Whole electrons as constraints: doublet MgS⁺ as its bond stretches, (5e, 7o)

The bond length is set to r = 2.29, 4.6, 5.7 and 7.3 Å. At each point H is the Coulomb Hamiltonian of 5 electrons in the 7 active orbitals of a ²B₁ CASSCF/def2-SVP solution, with 11 inner orbitals (7 a₁, 2 b₁, 2 b₂) kept full. This finite model is defined by its integrals in double precision, and its lower bounds say nothing about the continuum.

The active orbitals are rotated to diagonalize their Löwdin population on one side of the bond, A (Mg), assigned to A if that exceeds ½, and made natural within each side. At 7.3 Å, A has orbital 1 of these (C2v labels), where outer means beyond the valence shells:
1 (a₁): Mg 3sσ
2 (b₂): S 3pπ
3 (b₁): S 3pπ
4 (a₁): S 3pσ
5 (a₁): outer S d
6 (b₂): outer S dπ
7 (b₁): outer S dπ

E(r) is H's lowest doublet eigenvalue, in millihartree (mEh) from −596.733 hartree, and the stretching energy is E(7.3 Å) − E(2.29 Å). Do the density-matrix lower bounds share out fractions of an electron, and what does it buy to forbid that?

Energy bounds are rounded outwards (lower ones down, upper ones up). The gaps and percentages that follow come from the printed numbers.

⟨H⟩ is linear in the one- and two-electron density matrices (the moments), so its minimum under conditions that every state obeys is a lower bound, here certified in interval arithmetic. The minimizing moments are called the optimum. With annihilators a, occupations n = a†a and their total N, ⟨B†B⟩ ≥ 0 for any linear combination B of monomials aa (D), a†a† (Q) or a†a (G). For aaa (T1) or a†aa (T2), the three-electron terms cancel in ⟨B†B + BB†⟩ ≥ 0. With S_z = S = 1/2, the sum rules are ⟨X(N↑ − 3)⟩ = ⟨X(N↓ − 2)⟩ = ⟨XS₊⟩ = 0 for X = 1 or a†a.

A count K, meaning a sum of occupations with integer coefficients, has integer eigenvalues, so ⟨(K − j)(K − j − 1)⟩ ≥ 0 for every whole j. This cut is linear in the moments. It says that if ⟨K⟩ has the fractional part f, then K's variance is at least f(1 − f), where G only asks for 0.

Full CI gives a numerically exact trial state Ψ, and a stretching energy of 60.396 mEh. Each lower bound below is followed by its gap to the trial energy, as a share of that. N_A counts the active electrons on A, and is listed by its mean and variance (rounded and uncertified).
r | E ≤ | N_A in Ψ | E ≥ by DQG | its N_A | E ≥ by DQG+T1+T2 | its N_A
2.29 Å | −0.007 | 0.535, 0.338 | −8.65 (14%) | 0.540, 0.331 | −0.114 (0.18%) | 0.536, 0.338
4.6 Å | 59.398 | 1.003, 0.004 | 54.75 (7.7%) | 1.003, 0.003 | 59.320 (0.13%) | 1.003, 0.004
5.7 Å | 60.353 | 1.000, 0.000 | 56.45 (6.5%) | 1.000, 0.000 | 60.283 (0.12%) | 1.000, 0.000
7.3 Å | 60.389 | 1.000, 0.000 | 56.81 (5.9%) | 1.000, 0.000 | 60.322 (0.11%) | 1.000, 0.000
At 7.3 Å neither optimum clearly breaks the cut for N_A, but other counts can still be too sharp.

At 7.3 Å, Ψ has the leading weights |1211000⟩ 0.991, |1011200⟩ 0.0028, |1110110⟩ 0.0026, |1011020⟩ 0.0018 (digits are occupations), and the mean occupations 1.00, 1.99, 1.00, 1.00, 0.01, 0.01, 0.00. The DQG optimum has 1.00, 1.80, 1.01, 1.17, 0.01, 0.01, 0.00. A search over coefficients 0 and ±1 now adds, at first one at a time, cuts that are violated by over 0.001 (n with no arrow counts both spins). Each line describes the optimum under the cuts above it, only the first few are shown, and a sum marked ≈ was taken before rounding. From DQG, each line's cut is the best of up to six tried.

From DQG, where E ≥ 56.81:
K = n₄ + n₆↑ − n₃ has the mean 0.172 and the variance 0.125, below 0.172×0.828 = 0.142 (in Ψ, 0.003 and 0.006). Imposing ⟨K(K − 1)⟩ ≥ 0 gives E ≥ 56.85, with 1.1% of the gap closed.
K = n₃ + n₅↑ + n₇↑ has the mean 1.020 and the variance 0.009, below 0.020×0.980 = 0.020 (in Ψ, 1.004 and 0.005). Imposing ⟨(K − 1)(K − 2)⟩ ≥ 0 gives E ≥ 56.97, with 4.5% of the gap closed so far.
K = n₄ + n₅↑ + n₆↑ + n₇↑ − n₇↓ has the mean 1.168 and the variance 0.128, below 0.168×0.832 = 0.140 (in Ψ, 1.007 and 0.009). Imposing ⟨(K − 1)(K − 2)⟩ ≥ 0 gives E ≥ 57.08, with 7.5% of the gap closed so far.
K = n₁↑ + n₂↑ + n₃↑ + n₄↑ − n₁↓ − n₃↓ − n₄↓ has the mean 1.8390 and the variance 0.1304, below 0.8390×0.1610 = 0.1351 (in Ψ, 1.9905 and 0.0139). Imposing ⟨(K − 1)(K − 2)⟩ ≥ 0 gives E ≥ 57.21, with 11% of the gap closed so far.
K = n₁↑ + n₄↑ + n₆↑ has the mean 1.1944 and the variance 0.1529, below 0.1944×0.8056 = 0.1566 (in Ψ, 1.1689 and 0.1415). Imposing ⟨(K − 1)(K − 2)⟩ ≥ 0 gives E ≥ 57.24, with 12% of the gap closed so far.

At 4.6 Å, the orbitals are 1 [Mg 3sσ, a₁], 2 [S 3pπ, b₂], 3 [S 3pπ, b₁], 4 [S 3pσ, a₁], 5 [outer S d, a₁], 6 [outer S dπ, b₂] and 7 [outer S dπ, b₁], with the first on A. Ψ has the leading weights |1211000⟩ 0.987, |2210000⟩ 0.0033, |1011200⟩ 0.0029, |1110110⟩ 0.0026, and the mean occupations 1.00, 1.99, 1.00, 0.99, 0.01, 0.01, 0.00. The DQG optimum has 1.00, 1.71, 1.01, 1.26, 0.01, 0.01, 0.01.

From DQG, where E ≥ 54.75:
K = n₃ + n₅↑ + n₇↑ has the mean 1.015 and the variance 0.004, below 0.015×0.985 = 0.015 (in Ψ, 1.004 and 0.005). Imposing ⟨(K − 1)(K − 2)⟩ ≥ 0 gives E ≥ 54.94, with 4.1% of the gap closed.
K = n₁↑ + n₂↑ + n₃↑ + n₄↑ + n₆↓ + n₇↓ − n₁↓ − n₃↓ − n₄↓ − n₇↑ has the mean 1.7696 and the variance 0.1687, below 0.7696×0.2304 = 0.1773 (in Ψ, 1.9926 and 0.0163). Imposing ⟨(K − 1)(K − 2)⟩ ≥ 0 gives E ≥ 55.03, with 6.0% of the gap closed so far.
K = n₁ + n₄ + n₅↓ + n₆↑ + n₇↓ has the mean 2.274 and the variance 0.189, below 0.274×0.726 = 0.199 (in Ψ, 2.006 and 0.007). Imposing ⟨(K − 2)(K − 3)⟩ ≥ 0 gives E ≥ 55.10, with 7.5% of the gap closed so far.
K = n₁↑ + n₄↑ + n₆↑ has the mean 1.2097 and the variance 0.1628, below 0.2097×0.7903 = 0.1657 (in Ψ, 1.1647 and 0.1388). Imposing ⟨(K − 1)(K − 2)⟩ ≥ 0 gives E ≥ 55.13, with 8.2% of the gap closed so far.
K = n₂↓ + n₅↓ + n₇↓ − n₅↑ has the mean 0.7641 and the variance 0.1780, below 0.7641×0.2359 = 0.1803 (in Ψ, 0.9929 and 0.0077). Imposing ⟨K(K − 1)⟩ ≥ 0 gives E ≥ 55.16, with 8.8% of the gap closed so far.

The lower bounds after up to 52 such cuts each (at most 12 a round), with the share of each gap that the cut for N_A alone closes, and that all of them close (– if the search found none violated by over 0.001 at the start, or there was no gap):
r | DQG and cuts | N_A alone | all cuts | DQG+T1+T2 and cuts | N_A alone | all cuts
2.29 Å | −8.42 (14%) | – | 2.7% | −0.114 (0.18%) | – | –
4.6 Å | 55.40 (6.6%) | – | 14% | 59.320 (0.13%) | – | –
5.7 Å | 57.19 (5.2%) | – | 19% | 60.283 (0.12%) | – | –
7.3 Å | 57.43 (4.9%) | – | 17% | 60.322 (0.11%) | – | –

At 7.3 Å, DQG with cuts (25 s, the whole search included) is still looser than DQG+T1+T2 without (7.1 s). In this orbital space the stretching energy is at least 56.81 − (−0.007) = 56.817 mEh by DQG, and at least 60.322 − (−0.007) = 60.329 by DQG+T1+T2.